The mixture A₄B₃C in a three-dimensional trap, with Gaussian forces

Four bosons A of mass 6, three bosons B of mass 1 and one particle C of mass 1 move in ℝ³, each with p²/2m + ½mx² (ħ = ω = 1). A pair at distance r has V = −0.2 exp(−r²) for AA, V = 0.4 exp(−r²) for AB, V = 0.8 exp(−r²) for AC, V = 0.2 exp(−r²) for BB and V = −0.4 exp(−r²) for BC. E is the ground-state energy.

Bounds, including those on the pairs' levels, are rounded outwards (lower ones down, upper ones up). The gap and percentages come from the printed numbers.

The total mass is 24 + 3 + 1 = 28. Post's identity makes H − 3/2 a sum of pair terms ½wp² + ½kr² + V, with k = mm′/28 and w = (m + m′)²/(28mm′). Bazley's projection certifies their levels.
pair | number | k | w | √(wk) | first order | level ≥
AA | 6 | 9/7 | 1/7 | 0.4286 | 0.6429 − 0.1299 | 0.5110
AB | 12 | 3/14 | 7/24 | 0.2500 | 0.3750 + 0.1254 | 0.4840
AC | 4 | 3/14 | 7/24 | 0.2500 | 0.3750 + 0.2508 | 0.5644
BB | 3 | 1/28 | 1/7 | 0.07143 | 0.1071 + 0.0385 | 0.1371
BC | 3 | 1/28 | 1/7 | 0.07143 | 0.1071 − 0.0770 | −0.0149
So E ≥ 1.5 + 6 × 0.5110 + 12 × 0.4840 + 4 × 0.5644 + 3 × 0.1371 − 3 × 0.0149 = 12.9982.

The internal kinetic energy of A₄ and B₃ can be reshared, since any normalized mix of pᵢ − P/N, pⱼ − P′/N′ and two species' relative momentum is conjugate to r, with P and P′ their total momenta. A share s from N bosons of total mass M gives like pairs w = 4s/M, and n unlike pairs √w = Σ√(s(N − 1)²/Mn) + √((M + M′)²/28MM′n). A gives 0.923 (was 6/7) to AA, 0.061 (was 3/28) to AB and 0.016 (was 1/28) to AC; B gives 0.746 (was 6/7) to AB, 0.092 (was 3/28) to BB and 0.162 (was 1/28) to BC (0.64 s to optimize).
pair | w, rounded down | √(wk) | first order | level ≥
AA | 0.923 × 1/6 ≥ 0.15383 | 0.4447 | 0.6671 − 0.1281 | 0.5371
AB | [√(0.061 × 1/32) + √(0.746 × 1/9) + √(27/896)]² ≥ 0.25518 | 0.23384 | 0.3508 + 0.1323 | 0.4649
AC | [√(0.016 × 3/32) + √(625/2688)]² ≥ 0.27136 | 0.2411 | 0.3617 + 0.2582 | 0.5550
BB | 0.092 × 4/3 ≥ 0.12266 | 0.06619 | 0.0993 + 0.0415 | 0.1309
BC | [√(0.162 × 4/9) + √(4/63)]² ≥ 0.27071 | 0.09833 | 0.1475 − 0.0550 | 0.0682
Now E ≥ 1.5 + 6 × 0.5371 + 12 × 0.4649 + 4 × 0.5550 + 3 × 0.1309 + 3 × 0.0682 = 13.1187.

From above take exp(−½Σar²), with a = 1.4 for AA, 0.16 for AB, 0.13 for AC, 0.026 for BB and 0.059 for BC. A pair has ⟨r²⟩ = (3/2)R and ⟨exp(−r²)⟩ = (1 + R)^(−3/2), where R is its resistance in a network of conductances a. Modes within A have stiffness 4 × 1.4 + 3 × 0.16 + 1 × 0.13 = 6.21 and within B have stiffness 4 × 0.16 + 3 × 0.026 + 1 × 0.059 = 0.777. Energies are rounded up.
pair | R | (3/4)a(1/m + 1/m′) | (3/4)kR | ⟨V⟩ | all such pairs
AA | 2/6.21 ≈ 0.32206 | 0.35000 | 0.31056 | −0.13156 | 3.17400
AB | (3/4)/6.21 + (2/3)/0.777 + 1/2.052 ≈ 1.4661 | 0.14000 | 0.23563 | 0.10329 | 5.74704
AC | (3/4)/6.21 + 1/0.68206 ≈ 1.58692 | 0.11375 | 0.25505 | 0.19228 | 2.24432
BB | 2/0.777 ≈ 2.574 | 0.03900 | 0.06895 | 0.02961 | 0.41268
BC | (2/3)/0.777 + 1/0.5862 ≈ 2.564 | 0.08850 | 0.06868 | −0.05945 | 0.29319
With the centre of mass, E ≤ 13.3713.

So 13.1187 ≤ E ≤ 13.3713. The gap 0.2526 is 8.2% of the trial state's Σ|⟨V⟩| = 3.07, and resharing closed 32% of Post's. Gaussians of the unrounded widths overshoot the reshared levels by totals of 0.0008 for AA, 0.0547 for AB, 0.0823 for AC, 0.0102 for BB and 0.0607 for BC, leaving 0.0439 for the trial state's extra kinetic energy and rounding. Repulsion wins, as E is above the free 12.

Changing only AB gives:
V for AB | A's share to AB | Post | reshared | upper
−0.4 exp(−r²) | 0.155 | 9.981 | 10.077 | 10.350
0.2 exp(−r²) | 0.075 | 12.392 | 12.491 | 12.710
0.8 exp(−r²) | 0.048 | 13.963 | 14.113 | 14.540